Ten pairs in 20 evenly spaced levels, with constant pairing

A grain has 20 twofold levels at ε₁, …, ε₂₀ = 0, 1, …, 19. With b_i† creating a pair in level i and n_i = b_i†b_i = 0 or 1, H = Σ 2ε_i n_i − Σ G_ij b_i†b_j, where G_ij = 0.8 for all i and j. Bound the lowest energy E of 20 electrons that are all paired (184,756 states).

Bounds are rounded outwards (lower ones down, upper ones up). Gaps come from the printed numbers.

The best single filling of ten levels gives E ≤ 90 − 8 = 82. Second-order perturbation theory lowers that by 0.8²/2 + 0.8²/4 + 0.8²/4 + 0.8²/6 + … (100 terms) ≈ 4.280, to 77.720, which the bounds below show to be over E. ⟨H⟩ is linear in the positive matrix P_ij = ⟨b_i†b_j⟩ of trace 10, and a single pair's energies are ≥ −4.53, 0.90, 3.06, 5.15, …, so E ≥ 10·(−4.53) = −45.30. Yang's cap of 10·11/20 = 11/2 on P's eigenvalues gives E ≥ (11/2)·(−4.53) + (9/2)·0.90 ≥ −20.87.

Projected BCS gives E ≤ 62.814 and diagonalization gives E ≤ 62.686, a gain of 19.314 on the single filling, and gaps are shares of that. Minimizing ⟨H⟩ under more and more conditions that every state obeys (⪰ 0 marks a Gram matrix) gives lower bounds:
(1) P ⪰ 0, ⟨n_i⟩ ≤ 1 and Σ⟨n_i⟩ = 10 (210 moments, 70 ms): E ≥ −27.714, gap 468%. This optimum has |P(1,2)| = 1.00, above √((1 − ⟨n₁⟩)(1 − ⟨n₂⟩)) = √((1 − 1.00)(1 − 1.00)), which (2) forbids.
(2) Holes, ⟨b_i b_j†⟩ ⪰ 0 (210 moments, 90 ms): E ≥ 28.879, gap 175%.
(3) Positive density matrices for all 190 sets of two levels (400 moments, 0.5 s): E ≥ 28.879, no gain to these digits.
(4) ⟨n_i n_j⟩ ⪰ 0 and Σ_j ⟨n_i n_j⟩ = 10⟨n_i⟩ (400 moments, 0.5 s): E ≥ 62.057, gap 3.3%.
(5) The 40 matrices ⟨m b_i†b_j + (1 − m) b_j b_i†⟩ ⪰ 0, with m = n_k or 1 − n_k and i, j ≠ k (400 moments, 0.9 s): E ≥ 62.057, no gain to these digits.
At (5), dropping (2) gives 61.921, (3) gives 31.584 and (4) gives 49.637.

Some of the moments at some of these optima (uncertified), beside the trial states':
optimum | (1) | (2) | (4) | projected BCS | diagonalization
⟨n₁⟩ | 1.00 | 0.70 | 0.92 | 0.92 | 0.92
⟨n₇⟩ | 0.91 | 0.50 | 0.77 | 0.76 | 0.76
⟨n₈⟩ | 0.65 | 0.50 | 0.71 | 0.70 | 0.71
⟨n₉⟩ | 0.49 | 0.50 | 0.64 | 0.63 | 0.63
⟨n₁₀⟩ | 0.38 | 0.50 | 0.55 | 0.55 | 0.55
⟨n₁₁⟩ | 0.30 | 0.50 | 0.45 | 0.45 | 0.45
⟨n₁₂⟩ | 0.25 | 0.50 | 0.36 | 0.37 | 0.37
⟨n₁₃⟩ | 0.21 | 0.50 | 0.29 | 0.30 | 0.29
⟨n₁₄⟩ | 0.17 | 0.50 | 0.23 | 0.24 | 0.24
⟨n₂₀⟩ | 0.08 | 0.30 | 0.08 | 0.08 | 0.08
P(10,1) | 0.61 | 0.39 | 0.13 | 0.14 | 0.14
P(10,9) | 0.43 | 0.50 | 0.27 | 0.26 | 0.26
P(10,11) | 0.34 | 0.50 | 0.31 | 0.27 | 0.27
P(10,12) | 0.30 | 0.50 | 0.29 | 0.26 | 0.26
P(10,20) | 0.17 | 0.39 | 0.13 | 0.15 | 0.14
P's top eigenvalue | 10.00 | 9.30 | 3.66 | 3.66 | 3.64

In all, E is 62.057 to 62.686, with the lower bound from step (4), whose own certificate isn't printed. Other sectors are bounded by separate runs of step (5) and of the trial states. A single electron added to level 11 blocks it and brings ε = 10, for an energy of 77.587 to 78.229, while 10 pairs have 62.057 to 62.686 and 11 have 81.458 to 82.076. The first minus the mean of the other two, an odd–even difference, is 5.206 to 6.472, so an unpaired electron in this level costs energy.